Weighted clusters for the spin-1 XY model with single-ion anisotropy on the bond-decorated face-centred cubic lattice, Δ = 0, D = 2

Spins 1 sit on the infinite face-centred cubic lattice with an extra site on every bond. Its 3D cell has seven sites (A, B1 to B6), and B1(0,−1,−1) is B1 shifted by (0,−1,−1) cells. Each cell's twelve bonds are equivalent, with J = 1: A–B1, A–B1(0,−1,−1), A–B2, A–B2(0,−1,0), A–B3, A–B3(−1,0,−1), A–B4, A–B4(−1,1,0), A–B5, A–B5(0,0,1), A–B6, A–B6(1,0,0).
H = Σ J (SˣᵢSˣⱼ + SʸᵢSʸⱼ + Δ SᶻᵢSᶻⱼ) + D Σ (Sᶻᵢ)² counts each bond once, with Δ = 0, D = 2 and ħ = 1. Bound the ground-state energy per site, e.

Bounds are rounded outwards (lower ones down, upper ones up), and the levels in the term-by-term sum down. Gaps and percentages come from the printed numbers.

Let t be the mean of ⟨SˣSˣ + SʸSʸ⟩ over the bonds, z that of ⟨SᶻSᶻ⟩ over the bonds and q(A), q(B) those of ⟨(Sᶻ)²⟩ over each letter's sites. Then e = (12/7)t + (2/7)q(A) + (12/7)q(B). One bond splits by its total Sᶻ, with levels ±√2, 0, −1, 1, 0. (Sᶻ)² is 0 or 1. Term by term, e ≥ −(12/7) × 1.4143 > −2.4246.

Any state bounds e from above. These repeat a unit along the given cell vectors, perhaps with commuting or disjoint gates on top, so that interval arithmetic can evaluate them on the infinite lattice.
optimized unit | repeated by | e ≤
seven unentangled spins | (1,0,0) (0,1,0) (0,0,1) | −0.9232
one 7-site cluster | (1,0,0) (0,1,0) (0,0,1) | −0.9491
one 7-site cluster joined by one 3-site gate | (1,0,0) (0,1,0) (0,0,1) | −0.9580

For Anderson's cluster bound, spread one cell's total couplings, 12 for t, 0 for z, 2 for q(A) and 12 for q(B), over the matching terms in a cluster, to make an operator W. Averaged over its symmetry copies, ⟨W⟩ = 7e in the ground state, so e ≥ λ/7 for its lowest eigenvalue λ. The weights can be tuned, and other terms added with weights that cancel over equivalent places, since neither changes that average. These are five of 23 clusters tried with tuned weights, each the best trade-off of bound and simplicity in its size range, except III, picked as a weaker contrast:
I, B1 with its two neighbours and one further site: B1, A, A(0,1,1), B1(0,−1,−1)
II, B1 with its two neighbours and two further sites: B1, A, A(0,1,1), B6, B6(1,0,0)
III, a bond with three of its twelve neighbours: A, B1, B1(0,−1,−1), B6, B6(1,0,0)
IV, a bond with five of its twelve neighbours: A, B1, A(0,1,1), B4, B5, B2(0,−1,0), B3(−1,0,−1)
V, a bond with seven of its twelve neighbours: A, B1, A(0,1,1), B6, B6(1,0,0), B4, B5, B2(0,−1,0), B3(−1,0,−1)

The table has certified lower bounds on e, with the number of free weights in brackets. The gap is from a row's best bound to the best trial state's energy, relative to 2.2913, that state's depth below the infinite-temperature energy 4/3.
cluster | sites | bonds | equal weights | tuned weights | added pair terms | added three-site terms | gap | seconds
I | 4 | 3 | −1.3083 | −1.2463 (6) | −1.2463 (8) | −1.2463 (12) | 13% | 0.1
II | 5 | 4 | −1.2665 | −1.1959 (6) | −1.1959 (8) | −1.1959 (12) | 10% | 0.5
III | 5 | 4 | −1.2221 | none free | none free | none free | 12% | 0.2
IV | 7 | 6 | −1.1897 | −1.1268 (6) | −1.1267 (11) | −1.1267 (22) | 7.4% | 2
V | 9 | 8 | −1.1378 | −1.0835 (9) | −1.0835 (24) | not run | 5.5% | 8
On V, tuned weights close 30% of the gap from −1.1378 and added pair terms none.

Number the sites of V from 1 to 9. Each row's terms share its weight evenly.
for | terms | equal weight | mean in a ground state of that W | tuned weight
t | 1–2 | 1.5 | −0.916 | 1.65
t | 1–4, 1–5 | 3 | −0.936 | 3.04
t | 1–6, 1–7, 1–8, 1–9 | 6 | −0.936 | 6.07
t | 2–3 | 1.5 | −1.132 | 1.24
z | 1–2 | 0 | −0.058 | 0.46
z | 1–4, 1–5 | 0 | −0.065 | 0.46
z | 1–6, 1–7, 1–8, 1–9 | 0 | −0.065 | 0.94
z | 2–3 | 0 | −0.168 | −1.86
q(A) | 1 | 1 | 0.463 | 2.37
q(A) | 3 | 1 | 0.276 | −0.37
q(B) | 2 | 12/7 | 0.331 | 2.9
q(B) | 4, 5 | 24/7 | 0.216 | 3.03
q(B) | 6, 7, 8, 9 | 48/7 | 0.216 | 6.07
Equal weights let t be −1.132 on 2–3 but −0.916 on the equivalent 1–2. Tuning gives these two terms the weights 1.2 and 1.7, and both means become −0.956 in a mixture of the tuned W's lowest states. For total Sᶻ = 0, 1, 2, 3, 4, W's lowest levels are −7.5841, −7.5830, −7.1951, −6.2530, −4.8272, and no other sector goes below the least of them. With these rounded weights, interval Cholesky factorization proves W ≥ −7.5842, so e ≥ −1.0835.

So −1.0835 ≤ e ≤ −0.9580, which is 0.0348 to 0.1603 below the unentangled state's −0.9232.
uncertified mean | optimum of cluster V | best trial state | difference × coefficient in e
t | −0.9555 | −0.9032 | 0.0897
z | −0.0598 | −0.0212 | 0.0000
q(A) | 0.4405 | 0.4515 | 0.0031
q(B) | 0.2500 | 0.2690 | 0.0326
The last column adds up to 0.1254, which differs from cluster V's gap of 0.1255 owing to rounding.

Retuning cluster IV, without added terms, at other values of D gives these bounds, beside its uncertified means:
D | e ≥ | t | z | q(A) | q(B)
0.5 | −1.6409 | −1.08 | −0.09 | 0.48 | 0.40
1 | −1.4461 | −1.06 | −0.09 | 0.47 | 0.35
1.5 | −1.2756 | −1.02 | −0.08 | 0.45 | 0.30
2.5 | −0.9971 | −0.93 | −0.07 | 0.40 | 0.21
3 | −0.8844 | −0.88 | −0.06 | 0.37 | 0.18
4 | −0.7023 | −0.77 | −0.05 | 0.31 | 0.13
Used as a trial state at another D, the original ground state has energy e + ((1/7)q(A) + (6/7)q(B))(D − 2), which can't be below that row's bound. Since e ≤ −0.9580, D = 4 gives (1/7)q(A) + (6/7)q(B) ≥ (−0.7023 + 0.9580)/2 ≥ 0.127 and D = 0.5 gives (1/7)q(A) + (6/7)q(B) ≤ (−1.6409 + 0.9580)/(−1.5) ≤ 0.456.